Anticommutation bounds for the XY model in a field on a triangular antiprism

With Pauli matrices X, Y, Z on 6 sites, H is the sum of
4XᵢXⱼ + YᵢYⱼ on i–j = 1–2, 1–3, 1–4, 1–5, 2–3, 2–5, 2–6, 3–4, 3–6, 4–5, 4–6, 5–6
−2Zᵢ on every site
Bound its lowest eigenvalue E₀.

Bounds, including those on the stars' eigenvalues, are rounded outwards (lower ones down, upper ones up). Percentages come from the printed bounds.

The 30 terms alone give E₀ ≥ −12×4 − 12×1 − 6×2 = −72. If strings P anticommute in pairs, (Σ cP)² = Σ c². Split H into such groups, and add up their minima:
  4X₁X₂ + Y₂Y₆ − 2Z₂ ≥ −√21
  Y₁Y₂ + 4X₂X₅ ≥ −√17
  4X₁X₃ + Y₁Y₅ ≥ −√17
  Y₁Y₃ + 4X₁X₅ − 2Z₁ ≥ −√21
  4X₁X₄ + Y₄Y₅ ≥ −√17
  Y₁Y₄ + 4X₃X₄ − 2Z₄ ≥ −√21
  4X₂X₃ + Y₃Y₄ − 2Z₃ ≥ −√21
  Y₂Y₃ + 4X₃X₆ ≥ −√17
  Y₂Y₅ + 4X₅X₆ ≥ −√17
  4X₂X₆ + Y₄Y₆ − 2Z₆ ≥ −√21
  Y₃Y₆ + 4X₄X₆ ≥ −√17
  4X₄X₅ + Y₅Y₆ − 2Z₅ ≥ −√21
So E₀ ≥ −6×√21 − 6×√17 ≥ −52.235.

Halving some terms between two groups does better:
  4X₁X₂ + Y₂Y₆ − Z₂ ≥ −√18
  Y₁Y₂ + 4X₁X₅ − Z₁ ≥ −√18
  4X₁X₃ + Y₂Y₃ − Z₃ ≥ −√18
  Y₁Y₃ + 4X₁X₄ − Z₁ ≥ −√18
  Y₁Y₄ + 4X₄X₆ − Z₄ ≥ −√18
  Y₁Y₅ + 4X₄X₅ − Z₅ ≥ −√18
  4X₂X₃ + Y₂Y₅ − Z₂ ≥ −√18
  4X₂X₅ + Y₅Y₆ − Z₅ ≥ −√18
  4X₂X₆ + Y₃Y₆ − Z₆ ≥ −√18
  4X₃X₄ + Y₄Y₅ − Z₄ ≥ −√18
  Y₃Y₄ + 4X₃X₆ − Z₃ ≥ −√18
  Y₄Y₆ + 4X₅X₆ − Z₆ ≥ −√18
So E₀ ≥ −12×√18 ≥ −50.912.

Or split H into stars, each with the field on a site and half of each of its bonds. Their lowest eigenvalues are at least −8.328 for {1…6}, so E₀ ≥ −49.968.

From above, take a stabilizer state with Z₃ = Z₅ = +1 and X₁X₂ = X₁X₄ = X₂X₆ = −1. Then X₄X₆ = X₁X₂·X₁X₄·X₂X₆ = −1. The other 24 terms average 0, as each anticommutes with one of these (Y₁Y₂ with X₁X₄, X₁X₃ with Z₃, Y₁Y₃ with Z₃, Y₁Y₄ with X₁X₂, X₁X₅ with Z₅, Y₁Y₅ with Z₅, X₂X₃ with Z₃, Y₂Y₃ with Z₃, …). So E₀ ≤ −4×4 − 2×2 = −20.

Diagonalization certifies −21.31612 ≤ E₀ ≤ −21.31611. Relative to that upper bound, the groups are 139% off, the stars 134% and the stabilizer state 6.2%. A moment bound minimizes ⟨H⟩ requiring only ⟨O†O⟩ ≥ 0, for O in the span of 1 and:
  the 18 single Paulis (7 moments after symmetry): E₀ ≥ −30.001, 41% off
  the 30 terms, knowing only which anticommute (Lovász): E₀ ≥ −50.912, 139% off
  the terms, with their true products (17 moments): E₀ ≥ −24.481, 15% off
  + all strings on a site or bond (36 moments, 0.2 s): E₀ ≥ −21.677, 1.7% off
  + products of touching terms (47 moments, 0.6 s): E₀ ≥ −21.382, 0.31% off
  + products of any two terms (67 moments, 5 s): E₀ ≥ −21.31613, <0.001% off

Uncertified means of each type of term:
term | Lovász | last relaxation | a ground state
XX | −0.943 | −0.305 | −0.305
YY | −0.236 | 0.003 | 0.003
Z | 0.236 | 0.558 | 0.558